Free energy of a sixteen-vertex model on the square lattice

Each edge of the infinite square lattice is empty (0) or carries a bond (1). A vertex has Boltzmann weight 2 with no bond; 3 with two bonds at a right angle; 1 with four bonds; and is otherwise forbidden. Bound κ = lim Z^(1/N), where Z sums these weights on a rectangle of N vertices, with the outgoing edges free. The free energy per vertex is −kT ln κ.

Bounds are rounded outwards (lower ones down, upper ones up). Gaps and percentages come from the printed numbers.

Let λₙ and μₙ be the growth factors of Z per row on an open strip and on a cylinder, with rows of n vertices. Building Z column by column instead uses a matrix S that is symmetric, because the weights are mirror symmetric. Rayleigh's principle for S, with half of a strip as trial vector, gives κ^(n−m) ≥ λₙ/λₘ for even m < n, and tr Sⁿ gives κⁿ ≤ μₙ for even n (Calkin–Wilf).

Each growth factor is the top eigenvalue of a transfer matrix T, in which a row stands for the n edges that lead to the next. Rows equivalent under spatial symmetry form one class. Entry (i, j) sums the weights of all rows of class j that can follow one of class i. Rows that are forbidden, or that nothing can follow, are left out.

With no vertices a row is one free edge, so λ₀ = 2.
Strip of 1, on 0, 1: T = [2 6; 6 1], so λ₁ = (3 + √145)/2 ≈ 7.5208.
Strip of 2, on 00, 01, 11: T = [4 12 18; 6 18 3; 18 6 1] has the characteristic factor x³ − 23x² − 320x + 4608, so λ₂ ≈ 28.555.
Cylinder of 2, joined both ways round, on 00, 01, 11: T = [4 0 18; 0 18 0; 18 0 1] has the characteristic factor x² − 5x − 320, so μ₂ = (5 + 3√145)/2 ≈ 20.562.
Strip of 3, on 000, 001, 010, 011, 101, 111: T = [8 24 0 36 18 54; 12 18 18 60 0 9; 0 36 0 0 54 9; 18 60 0 9 9 3; 18 0 54 18 0 0; 54 18 9 6 0 1] maps (24, 21, 16, 19, 15, 18) to (2622, 2256, 1728, 2052, 1638, 1950), so 2256/21 ≤ λ₃ ≤ 2622/24. Numerically, λ₃ ≈ 108.20.
Cylinder of 3, on 000, 001, 011, 111: T = [8 0 54 0; 0 36 0 9; 18 0 18 0; 0 27 0 1] has the characteristic factor x² − 26x − 828, so μ₃ = 13 + √997 ≈ 44.575.
Strip of 4, on 0000, 0001, 0010, 0011, 0101, 0110, 0111, 1001, 1011, 1111: T = [16 48 0 72 0 36 108 36 108 162; 24 36 36 66 54 54 162 0 18 27; 0 36 36 54 54 0 18 54 162 27; 36 66 54 162 0 18 33 18 27 9; 0 54 54 0 162 0 27 0 27 0; 36 108 0 36 0 0 0 162 54 9; 54 162 18 33 27 0 9 27 9 3; 36 0 108 36 0 162 54 0 0 9; 54 18 162 27 27 27 9 0 9 0; 162 54 54 18 0 9 6 9 0 1] maps (58, 47, 41, 46, 27, 44, 38, 43, 35, 39) to (23830, 19269, 16839, 18972, 11097, 18027, 15666, 17703, 14436, 16026), so 18027/44 ≤ λ₄ ≤ 14436/35. Numerically, λ₄ ≈ 411.22.
Cylinder of 4, on 0000, 0001, 0011, 0101, 0111, 1111: T = [16 0 144 0 0 162; 0 72 0 0 180 0; 36 0 198 0 0 9; 0 0 0 162 0 0; 0 180 0 0 18 0; 162 0 36 0 0 1] has the characteristic factor x³ − 215x² − 28370x + 4783608, so μ₄ ≈ 252.30.

Each eigenvalue lies between a Rayleigh quotient and the largest ratio (Tv)ᵢ/vᵢ of a positive vector (Collatz–Wielandt), and what follows uses those enclosures unrounded, or the exact values. The table skips some odd n, takes the best m, and gives the least gap so far in ln κ over the estimated entropy, Δ ≈ 0.38 per vertex.
n | m | κ ≥ | κ ≤ | gap/Δ | time
1 | 0 | 3.7603 | – | – | <0.01 s
2 | 0 | 3.7785 | 4.5346 | 48% | <0.01 s
3 | 2 | 3.7893 | – | 47% | <0.01 s
4 | 2 | 3.7948 | 3.9855 | 13% | <0.01 s
5 | 4 | 3.7989 | – | 13% | <0.01 s
6 | 4 | 3.8008 | 3.8773 | 5.2% | <0.01 s
8 | 6 | 3.8036 | 3.8435 | 2.7% | <0.01 s
10 | 8 | 3.8050 | 3.8297 | 1.7% | <0.01 s
12 | 10 | 3.8059 | 3.8228 | 1.2% | 0.03 s
14 | 12 | 3.8065 | 3.8189 | 0.86% | 0.2 s
16 | 14 | 3.8069 | 3.8164 | 0.66% | 0.8 s

Parity matters here: μ₃^(1/3) = 3.546 is below κ.

Altogether 1.3368 ≤ ln κ ≤ 1.3394. Averaging each vertex weight independently, like Pauling, gives κ ≈ 4 × 15/16 = 3.7500, whose logarithm lies 4.0% of Δ below the lower bound.